Temple's bound for an excited level of H₁₀⁹⁺ as a twisted pentagonal prism

Nuclei 1–5 (charge 1) are at height z = 0.8, 1.7 from the z axis, at azimuths 9°, 81°, …, 297°; nuclei 6–10 (charge 1) are at height z = −0.8, 1.7 from the z axis, at azimuths −9°, 63°, …, 279°. They are held fixed. An electron in ℝ³, at distances r₁, …, r₁₀ from them, has H = −½Δ − 1/r₁ − … − 1/r₁₀ in atomic units. We enclose the lowest level E that transforms like z under D₅, about the centroid, from a trial function's mean ⟨H⟩ and variance σ².

Bounds are rounded outwards (lower ones down, upper ones up), and gaps come from the printed numbers. Each basis's ⟨H⟩ and Eckart's numerator are rounded up, and ρ and Eckart's denominator down.

The point group D₅ makes all 10 sites equivalent. The distances, which the sums use unrounded, are
site | to 1–10 | others' charge/distance, summed
1 | 1.69, 1.998 (×2), 2.22, 2.89, 3.23 (×2), 3.43, 3.72 | 3.57

All trial functions below have E's symmetry. If ρ is at most the next level of that symmetry, then ⟨(H−E)(H−ρ)⟩ ≥ 0, so E ≥ ⟨H⟩ − σ²/(ρ − ⟨H⟩) once ⟨H⟩ < ρ. Birman–Schwinger with N Sturmian shells on each of the 10 sites and a bounded tail certifies these floors under the first three such levels:
N | lowest | second | third | time
2 | −8.00 | −6.22 | −6.12 | 10 ms
4 | −4.34 | −3.27 | −2.87 | 10 ms
6 | −3.96 | −2.65 | −2.46 | 20 ms
8 | −3.93 | −2.57 | −2.42 | 70 ms
12 | −3.91 | −2.55 | −2.41 | 0.6 s
16 | −3.908 | −2.542 | −2.399 | 4.4 s
So take ρ = −2.55.

As a first trial function u, add up
2e^(−0.2rᵢ²) + 10e^(−rᵢ²) + 3e^(−6rᵢ²) for i = 1–5, and its negative for i = 6–10.
With T = −½Δ and V = T − H, normalized u has ⟨T⟩ = 1.11, ⟨V⟩ = 4.81, ‖Tu‖² = 2.887, 2⟨Tu,Vu⟩ = 13.698 and ⟨V²⟩ = 25.252. So ⟨H⟩ is in [−3.71, −3.70] and σ² = ‖Hu‖² − ⟨H⟩² ≈ 2.887 − 13.698 + 25.252 − 13.740, from unrounded integrals, is at most 0.702, which gives E ≥ −3.71 − 0.702/1.15 ≥ −4.33.

Now give each site Gaussians with exponents 0.02×2.5ʲ, j = 0–32 for s, 0–16 for p, 0–7 for d and 2–5 for f, and keep their combinations of that symmetry; the interval integrals take 22 s. Temple uses the Ritz vector, and Lehmann's bound is Temple's maximized over the basis, which grows in j or in angular momentum, whichever gives the smaller σ². The split is the percentage of σ² within 0.08 of a site, from 0.08 to 0.8, and beyond 0.8 (uncertified).
basis | size | ⟨H⟩ | σ² ≤ | split | Temple | Lehmann | its gap/(−E)
s, j≤4 | 5 | −3.730 | 0.732 | 28/43/29 | −4.36 | −4.20 | 12%
sp, j≤4 | 20 | −3.871 | 0.464 | 38/51/11 | −4.23 | −4.06 | 4.8%
sp, j≤7 | 32 | −3.898 | 0.236 | 78/13/9 | −4.08 | −4.01 | 2.9%
sp, j≤11 | 48 | −3.8993 | 0.0666 | 59/8/33 | −3.949 | −3.938 | 0.99%
sp, j≤16 | 68 | −3.8993 | 0.0321 | 15/16/69 | −3.924 | −3.913 | 0.35%
spd, j≤16 | 108 | −3.90559 | 0.00552 | 73/12/15 | −3.9097 | −3.9090 | 0.087%
spd, j≤21 | 113 | −3.905596 | 0.00210 | 30/30/40 | −3.90715 | −3.90641 | 0.021%
spdf, j≤21 | 141 | −3.905691 | 0.000532 | 76/9/15 | −3.90609 | −3.90604 | 0.0089%
spdf, j≤26 | 146 | −3.9056913 | 0.000178 | 29/27/44 | −3.905823 | −3.905776 | 0.0022%
spdf, j≤32 | 152 | −3.9056913 | 0.000140 | 10/34/56 | −3.905795 | −3.905748 | 0.0015%
In the last row Temple's bound is 0.000140/1.36 ≈ 0.00010 under ⟨H⟩, and beats the Sturmian floor −3.908.

Raising the top exponent from 12 to 477 divides σ² by 3.5 and lifts Temple's bound by 0.13, while the unrounded ⟨H⟩ moves by 0.0008. In the row sp, j≤16, Lehmann's vector cuts Temple's error, measured from −3.9056913, 2.5-fold although only 97% of it is the wanted state; 3% is the last row's second Ritz state, at −2.54.

Leaving out some of the 152 functions moves the two unrounded bounds as follows:
left out | ⟨H⟩ rises by | Lehmann falls by
j>11 | 3.0×10⁻⁶ | 0.012
exponents up to 0.05 | 1.4×10⁻⁶ | 8.0×10⁻⁶
p | 0.0017 | 0.0058
d | 0.00067 | 0.0011
f | 9.5×10⁻⁵ | 0.00035

The second level's floor from N = 2, −6.22, is under E itself and can't serve as ρ. With ρ = −3.27 from N = 4, Temple's last gap would be 0.00022 in place of 0.00010. Lehmann's method with two levels under ρ = −2.4 gives E ≥ −3.905755, no gain. Its floor for the second level of this symmetry, with the second Ritz value, puts that level in [−2.5419, −2.5398], which is [1.3637, 1.3660] above E. By Eckart's inequality, at most (⟨H⟩ − E)/(ρ − E) ≤ 5.7×10⁻⁵/1.35 ≤ 4.3×10⁻⁵ of the last Ritz vector's squared norm lies outside the true state. Altogether −3.905748 ≤ E ≤ −3.9056913.